Bounds on ⟨1/r₁₂⟩ and ⟨p₁·p₂⟩ in the lowest S state of charges −2, −1, +3 with masses 1, 1, ∞

Particles 1, 2 and 3 have charges −2, −1, +3 and masses 1, 1, ∞, and move in continuous space. With ħ = 1,
H = p₁²/2 + p₂²/2 − 6/r₁ − 3/r₂ + 2/r₁₂,
where r₁ and r₂ are measured from particle 3.
The S sector has L = 0 and even parity. Enclose ⟨1/r₁₂⟩ and ⟨p₁·p₂⟩ in the lowest S state of the exact problem.

Bounds and intervals are rounded outwards (lower ends down, upper ends up). Percentages come from the printed bounds.

Let E(h) be the sector's lowest level for H + hO. The exact state of H is a trial function for it, so E(h) ≤ E(0) + h⟨O⟩, and for h > 0
(E(h) − E(0))/h ≤ ⟨O⟩ ≤ (E(0) − E(−h))/h.
Both sides need lower bounds on E(±h), but only an upper bound on E(0), which Rayleigh–Ritz gives. The lower bounds are Temple's E ≥ ⟨H⟩ − σ²/(ρ − ⟨H⟩), with σ² the variance of Lehmann's optimal function. The number ρ bounds the second level of H ± hO from below. It comes from a comparison atom with a fixed centre, by Bazley's projection, which replaces 1/r₁₂ by the inverse of the matrix of r₁₂ on a few hydrogenic states. If each energy is enclosed to within δ, then for small h the interval's width is about |E″|h + 2δ/h, and the two errors balance at h = √(2δ/|E″|). There is no bound where no trial function gets below ρ at one of ±h.

O = 1/r₁₂ in the S state. The functions are
ψ = P(Ω) exp(−6r₁ − 1.7r₂) + P(Ω − 1) exp(−10r₁ − 10r₂),
where each P(n) is any polynomial of degree n in r₁, r₂, r₁₂ (absent for n < 0).
h | ⟨O⟩ at Ω = 3 (30 terms, 0.2 s) | ⟨O⟩ at Ω = 4 (55 terms, 0.6 s) | ⟨O⟩ at Ω = 6 (140 terms, 6 s)
0.2 | [0.5, 1.8] | [1.09, 1.39] | [1.15, 1.34]
0.06 | [−0.5, 2.8] | [1.02, 1.47] | [1.220, 1.281]
0.02 | [−3.6, 5.9] | [0.6, 1.9] | [1.233, 1.268]
0.006 | [−15, 17] | [−0.8, 3.2] | [1.221, 1.280]
0.002 | [−46, 49] | [−5, 8] | [1.17, 1.33]
0.0006 | [−156, 158] | [−19, 21] | [0.99, 1.52]
At h = −0.02, H + hO = 0.5p₁² + 0.5p₂² − 6/r₁ − 3/r₂ + 1.98/r₁₂. Without the repulsion its second level is 1s2s at −19.1250, and projecting on 7 states gives −18.1750, so ρ = −18.175. The last column's entry at h = 0.02 comes from E(−0.02) ≥ −18.692082, E(0) ≤ −18.666731 and E(0.02) ≥ −18.642056, and the others likewise from bounds that aren't shown. The Ritz functions themselves give ⟨O⟩ = 1.250, 1.251 and 1.251, uncertified. Second differences of Ritz values give |E″| ≈ 0.91, so the balance predicts h ≈ 0.16 at Ω = 4 (δ = 0.012) and h ≈ 0.019 at Ω = 6 (δ = 1.6e-4), and is quoted only where it fits the table.

O = p₁·p₂ in the S state.
h | ⟨O⟩ at Ω = 3 (30 terms, 0.2 s) | ⟨O⟩ at Ω = 4 (55 terms, 0.8 s) | ⟨O⟩ at Ω = 6 (140 terms, 7 s)
0.1 | no bound | no bound | no bound
0.03 | no bound | no bound | no bound
0.01 | [−10, 16] | [−1.1, 2.1] | [0.171, 0.229]
0.003 | [−32, 36] | [−3.8, 4.7] | [0.14, 0.26]
0.001 | [−95, 98] | [−12, 13] | [0.03, 0.36]
0.0003 | [−314, 318] | [−39, 40] | [−0.4, 0.8]
At h = −0.01, |p₁·p₂| ≤ (p₁² + p₂²)/2 gives H + hO ≥ 0.495p₁² + 0.495p₂² − 6/r₁ − 3/r₂ + 2/r₁₂. Without the repulsion its second level is 1s2s at −19.3182, and projecting on 7 states gives −18.3522, which rounds down to ρ = −18.353. The last column's entry at h = 0.01 comes from E(−0.01) ≥ −18.669017, E(0) ≤ −18.666731 and E(0.01) ≥ −18.665021, and the others likewise from bounds that aren't shown. The Ritz functions themselves give ⟨O⟩ = 0.199, 0.196 and 0.196, uncertified. Second differences of Ritz values give |E″| ≈ 1.7, so the balance predicts h ≈ 0.014 at Ω = 6 (δ = 1.6e-4), and is quoted only where it fits the table.

What follows, from the best two ends in each table.
1.233 ≤ ⟨1/r₁₂⟩ ≤ 1.268, a width of 2.8% of its midpoint. By Jensen's inequality ⟨r₁₂⟩ ≥ 0.788.
0.171 ≤ ⟨p₁·p₂⟩ ≤ 0.229, a width of 29% of its midpoint. The two momenta are provably positively correlated.